Quantum Max Cut on a graph with 7 vertices and 9 edges

On 7 qubits, hᵢⱼ = (1 − SWAPᵢⱼ)/2 projects on a singlet. Bound the top eigenvalue λ of Σ hᵢⱼ over the 9 edges 1–2, 2–3, 2–4, 2–6, 3–4, 4–5, 4–7, 5–6, 6–7.

Bounds are rounded outwards (lower ones down, upper ones up). Percentages come from the printed bounds, and the share of λ that the matching achieves is rounded down.

Any state's score bounds λ from below. A maximum cut, {1,3,4,6} | {2,5,7}, misses 3–4, and scores 8/2 as a product state. Singlets on the matching 2–3, 4–7, 5–6 leave 1/4 on the other edges, and score 3 + 6/4 = 4.5.

From above, a star of d edges has Σh ≤ (d+1)/2, so the positive parts of 2⟨h⟩ − 1 form a fractional matching. Its dual, yᵢ + yⱼ ≥ 1 with y = 1 on {2,4,6} (0 elsewhere), gives λ ≤ (9 + 3)/2 = 6.

Squares of Hermitian operators are nonnegative, and expand by h² = h and {hᵢⱼ, hᵢₖ} = (hᵢⱼ + hᵢₖ − hⱼₖ)/2.
  (9 − 6h₁₂ − 4h₂₃ − 2(h₂₄ + h₂₆))² = 81 − 48h₁₂ − 36h₂₃ − 20(h₂₄ + h₂₆) − 12h₁₃ − 6(h₁₄ + h₁₆) − 4(h₃₄ + h₃₆) − 2h₄₆, weight 6
  (6 − h₂₄ − 2h₃₄ − 3(h₄₅ + h₄₇))² = 36 − 7h₂₄ − 13h₃₄ − 18(h₄₅ + h₄₇) − h₂₃ − 1.5(h₂₅ + h₂₇) − 3(h₃₅ + h₃₇) − 4.5h₅₇, weight 16
  (10 − 3h₂₆ − 6(h₅₆ + h₆₇))² = 100 − 33h₂₆ − 57(h₅₆ + h₆₇) − 9(h₂₅ + h₂₇) − 18h₅₇, weight 5
  (3 − 2(h₂₃ + h₂₄ + h₃₄))² = 9 − 6(h₂₃ + h₂₄ + h₃₄), weight 9
The weighted sum is ≥ 0, with constant 6×81 + 16×36 + 5×100 + 9×9 = 1643. Dropping non-edges, each coefficient of −h should reach 286:
  1–2: 6×48 = 288
  2–3: 6×36 + 16×1 + 9×6 = 286
  2–4: 6×20 + 16×7 + 9×6 = 286
  2–6: 6×20 + 5×33 = 285, short by 1
  3–4: 6×4 + 16×13 + 9×6 = 286
  4–5, 4–7: 16×18 = 288
  5–6, 6–7: 5×57 = 285, short by 1 each
Since h ≤ 1, λ ≤ (1643 + 3)/286 < 5.7553.

Diagonalization certifies 5.45480 ≤ λ ≤ 5.45481. Measured from the lower end, the stars are 10% off and these squares 5.5%. At level k of a hierarchy, a semidefinite program finds the best sum of squares of degree-k polynomials in Paulis or swaps:
  Pauli level 1 (16 moments): λ ≤ 7.7474, 42% off
  swap level 1 (81 moments): λ ≤ 5.4864, 0.58% off
  Pauli level 2 (81 moments): λ ≤ 5.4582, 0.062% off
  swap level 2 (141 moments, 0.6 s): λ ≤ 5.45481, <0.001% off

Uncertified ⟨h⟩ at swap level 1 (in brackets, the top eigenstate), for one edge of each symmetry class: 0.83 (0.84) on 1–2, 0.50 (0.49) on 2–3, 0.41 (0.40) on 2–4, 0.47 (0.46) on 2–6, 0.43 (0.40) on 3–4, 0.70 (0.71) on 4–5, 0.72 (0.72) on 5–6.

Total spin 7/2 scores 0. For each lower total spin S, the top eigenvalue, and its bound from swap level 1 with ⟨hS²⟩ = S(S+1)⟨h⟩ imposed:
  S = 5/2, irrep [6,1], dimension 7 − 1 = 6: x/2 ≈ 2.928, where x³ − 10x² + 27x − 16 = 0; bound 2.928
  S = 3/2, irrep [5,2], dimension 21 − 7 = 14: 4.767; bound 4.783
  S = 1/2, irrep [4,3], dimension 35 − 21 = 14: 5.455; bound 5.473
Only S = 1/2 has a bound reaching λ.

By the printed squares alone, the matching achieves 4.5/5.7553 ≥ 78.1% of λ.